The anatomy of a DQG certificate for quintet CrF⁺ at 2 Å, (12e, 10o)

The bond is stretched from 1.70 to 2 Å. H is the Coulomb Hamiltonian of 12 electrons in the 10 natural orbitals of a ⁵B₂ CASSCF/def2-SVP solution, with 10 inner orbitals (6 a₁, 2 b₁, 2 b₂) kept full. This finite model is defined by its integrals in double precision, and its lower bounds say nothing about the continuum.

Orbitals (C2v labels; main atomic weights; outer means beyond the valence shells):
1 (a₁): F 2sσ
2 (b₁), 3 (b₂): F 2pπ
4 (a₁): σ on F; F 2p 86%
5 (b₁): Cr 3dπ
6 (a₁): Cr 3dσ
7 (a₂), 8 (a₁): Cr 3dδ
9 (a₁): partly outer σ
10 (b₂): outer F pπ

The determinant Φ with occupations |2222111100⟩ and unpaired spins up lies at −1142.2773 hartree. E is H's lowest quintet eigenvalue, in millihartree (mEh) from there, and −E will be called the correlation energy. Which spin and symmetry blocks of the D, Q and G conditions carry the lower bound, and which squares hold its slack?

Energy bounds are rounded outwards (lower ones down, upper ones up). The gaps and percentages that follow come from the printed numbers, except the channels' shares in Φ and Ψ, which are rounded to add up to 100%.

⟨H⟩ is linear in the one- and two-electron density matrices (the moments), so its minimum under conditions that every state obeys is a lower bound, here certified in interval arithmetic. The minimizing moments are called the optimum. With annihilators a, occupations n = a†a and their total N, ⟨B†B⟩ ≥ 0 for any linear combination B of monomials aa (D), a†a† (Q) or a†a (G). For aaa (T1) or a†aa (T2), the three-electron terms cancel in ⟨B†B + BB†⟩ ≥ 0. T2′ is ⟨B†B + CC†⟩ ≥ 0, where C is of type a†aa and B adds single annihilators to it. The moments are averaged over the quintet (Φ's and Ψ's below, too), and obey the sum rules ⟨S²⟩ = 6 and ⟨X(N − 12)⟩ = 0 for X = 1 or a†a. So the 12 electrons form 18 singlet and 48 triplet pairs, and the 8 holes 7 and 21. The singlet operators are P(p,q) = (a_p↑a_q↓ + a_q↑a_p↓)/√2, P(p,p) = a_p↑a_p↓ and C(p,q) = (a†_p↑a_q↑ + a†_p↓a_q↓)/√2, and the triplets are represented by R(p,q) = a_p↑a_q↑ and M(p,q) = a†_p↑a_q↓. Each condition thus splits into a singlet and a triplet channel, which are matrices with a row for each operator.

Full CI (2,060 ⁵B₂ functions) gives a state Ψ with the leading weights |2222111100⟩ 0.975, |2211111111⟩ 0.010, |2220111120⟩ 0.0058, |2202111102⟩ 0.0054, |2211121101⟩ 0.00060, |2220121110⟩ 0.00060 and occupations 2.000, 1.999, 1.977, 1.975, 1.001, 1.001, 1.000, 1.000, 0.025, 0.023. Ψ proves E ≤ −62.326 and is numerically exact, so a lower bound's gap to that is its own slack. DQG gives E ≥ −69.05 in 1.1 s, a gap of 6.724 mEh, or 11% of the correlation energy.

The multipliers found write H − L = Σ w B†B, with L the bound and w ≥ 0 in mEh, up to the sum rules and the spin average. So in Φ the squares add up to −L = 69.05 mEh. These are the largest, with the leading terms of each normalized B (all such details are uncertified).
block | terms of B that annihilate Φ | its other terms | w | ⟨B†B⟩ in Φ | product
G singlet A₁ | 0.42 C(4,9) + 0.40 C(3,10) − 0.15 C(9,9) + … | 0.35 C(8,8) + 0.35 C(7,7) + 0.34 C(5,5) + 0.33 C(6,6) − 0.19 C(1,1) + … | 2708 | 0.014 | 37.9
G singlet A₁ | 0.55 C(4,9) + 0.52 C(3,10) + 0.23 C(1,9) + … | −0.25 C(8,8) − 0.25 C(7,7) − 0.25 C(5,5) + 0.23 C(1,1) − 0.21 C(6,6) + … | 651 | 0.018 | 11.7
G triplet A₁ | 0.68 M(1,1) − 0.47 M(1,9) − 0.30 M(4,9) + … | 0.03 M(9,4) + 0.03 M(10,3) + 0.01 M(6,4) + … | 1379 | 0.0022 | 3.03
G triplet A₁ | 0.44 M(4,9) − 0.43 M(9,9) + 0.42 M(3,10) + … | −0.04 M(9,4) − 0.04 M(10,3) − 0.02 M(6,4) − 0.01 M(5,5) + … | 748 | 0.0040 | 2.99
That is 81% of the sum.

In Ψ they add up to the gap, and the bound would be exact if every B annihilated Ψ. These are the largest there.
block | terms of B that annihilate Φ | its other terms | w | ⟨B†B⟩ in Ψ | product
G singlet A₁ | 0.42 C(4,9) + 0.40 C(3,10) − 0.15 C(9,9) + … | 0.35 C(8,8) + 0.35 C(7,7) + 0.34 C(5,5) + 0.33 C(6,6) − 0.19 C(1,1) + … | 2708 | 0.00030 | 0.812
G singlet A₁ | 0.55 C(4,9) + 0.52 C(3,10) + 0.23 C(1,9) + … | −0.25 C(8,8) − 0.25 C(7,7) − 0.25 C(5,5) + 0.23 C(1,1) − 0.21 C(6,6) + … | 651 | 0.00084 | 0.547
G triplet A₁ | 0.44 M(4,9) − 0.43 M(9,9) + 0.42 M(3,10) + … | −0.04 M(9,4) − 0.04 M(10,3) − 0.02 M(6,4) − 0.01 M(5,5) + … | 748 | 0.00046 | 0.344
Q singlet A₁ | 0.89 P†(1,1) − 0.28 P†(1,9) + 0.19 P†(2,2) + … | 0.04 P†(10,10) + 0.03 P†(9,9) + 0.01 P†(6,9) | 1261 | 0.00026 | 0.328
That is 30% of the sum.

Each channel's share of those two sums, over all its squares before rounding, and the bound without it:
channel | rows | in Φ | in Ψ | E ≥ without it | factor on the gap
D singlet | 55 | 3% | 4% | −70.61 | ×1.23
D triplet | 45 | < 1% | 12% | −72.97 | ×1.58
Q singlet | 55 | 11% | 11% | −101.5 | ×5.83
Q triplet | 45 | 2% | 8% | −71.99 | ×1.44
G singlet | 100 | 72% | 47% | −2982 | ×434
G triplet | 100 | 12% | 18% | −75.65 | ×1.98

Without the G singlet, the optimum violates G, for example on orbitals 5 [Cr 3dπ] and 10 [outer F pπ]. For B = a†₁₀↑a₅↑, B†B = n₅↑(1−n₁₀↑) = n₅↑ − n₅↑n₁₀↑ has the mean 0.495 in Ψ, but −0.279 in that optimum.

Without the Q singlet, the optimum violates Q, for example on orbitals 4 [σ on F] and 6 [Cr 3dσ]. Take B₁ = a†₄↑a†₄↓ and B₂ = a†₆↑a†₆↓.
rounded mean of | Ψ | optimum
B₁†B₁ = (1−n₄↑)(1−n₄↓) = 1 − n₄↑ − n₄↓ + n₄↑n₄↓ | 0.007 | −0.009
B₂†B₂ = (1−n₆↑)(1−n₆↓) = 1 − n₆↑ − n₆↓ + n₆↑n₆↓ | 0.001 | −0.026
B₁†B₂ = a₄↓a₄↑a†₆↑a†₆↓ = a†₆↑a†₆↓a₄↓a₄↑ | 0.000 | −0.074
The last column's −0.026 for B₂ is already impossible, and the cross term makes it worse. For B = B₁ + B₂, ⟨B†B⟩ = −0.009 − 0.026 − 2×0.074 = −0.183, against 0.008 in Ψ.

Without the G triplet, the optimum violates G, for example on orbitals 3 [F 2pπ] and 10 [outer F pπ]. Take B₁ = a†₃↑a₃↓ and B₂ = a†₁₀↑a₁₀↓.
rounded mean of | Ψ | optimum
B₁†B₁ = (1−n₃↑)n₃↓ = n₃↓ − n₃↑n₃↓ | 0.006 | 0.002
B₂†B₂ = (1−n₁₀↑)n₁₀↓ = n₁₀↓ − n₁₀↑n₁₀↓ | 0.006 | 0.000
B₁†B₂ = a†₃↓a₃↑a†₁₀↑a₁₀↓ = a†₃↓a†₁₀↑a₁₀↓a₃↑ | −0.005 | −0.006
In the last column B₂ has a mean square of about zero, which by Cauchy–Schwarz leaves no room for such a cross term. For B = B₁ + B₂, ⟨B†B⟩ = 0.002 + 0.000 − 2×0.006 = −0.010, against 0.002 in Ψ.

Without the D triplet, the optimum violates D, for example on orbitals 3 [F 2pπ] and 10 [outer F pπ]. For B = a₁₀↑a₃↑, B†B = n₃↑n₁₀↑ has the rounded mean 0.000 in Ψ, but −0.003 in that optimum.

Without the Q triplet, the optimum violates Q, for example on orbitals 2 [F 2pπ], 4 [σ on F], 5 [Cr 3dπ] and 6 [Cr 3dσ]. Take B₁ = a†₅↑a†₆↑ and B₂ = a†₂↑a†₄↑.
rounded mean of | Ψ | optimum
B₁†B₁ = (1−n₅↑)(1−n₆↑) = 1 − n₅↑ − n₆↑ + n₅↑n₆↑ | 0.333 | 0.330
B₂†B₂ = (1−n₂↑)(1−n₄↑) = 1 − n₂↑ − n₄↑ + n₂↑n₄↑ | 0.000 | 0.000
B₁†B₂ = a₆↑a₅↑a†₂↑a†₄↑ = a†₂↑a†₄↑a₆↑a₅↑ | 0.003 | 0.050
For B = B₁ − 5B₂, the last column gives ⟨B†B⟩ = 0.330 + 25×0.000 − 10×0.050 = −0.170, against 0.303 in Ψ.

Dropping a single symmetry block of G gives these lower bounds, and factors on the gap.
symmetry | rows | singlet | triplet
A₁ | 34 | −2961 (×431) | −75.19 (×1.91)
A₂ | 18 | −70.55 (×1.22) | −69.10 (×1.01)
B₁ | 24 | −71.36 (×1.34) | −69.14 (×1.01)
B₂ | 24 | −75.53 (×1.96) | −69.12 (×1.01)

Adding three-index channels to DQG, one at a time:
added | rows | E ≥ | gap closed | seconds
T1 doublet | 330 | −65.08 | 59% | 2.6
T1 quartet | 120 | −66.69 | 35% | 1.4
T2′ doublet | 1010 | −62.650 | 95% | 20
T2′ quartet | 450 | −65.58 | 52% | 3.7
all four | 1910 | −62.630 | 95% | 25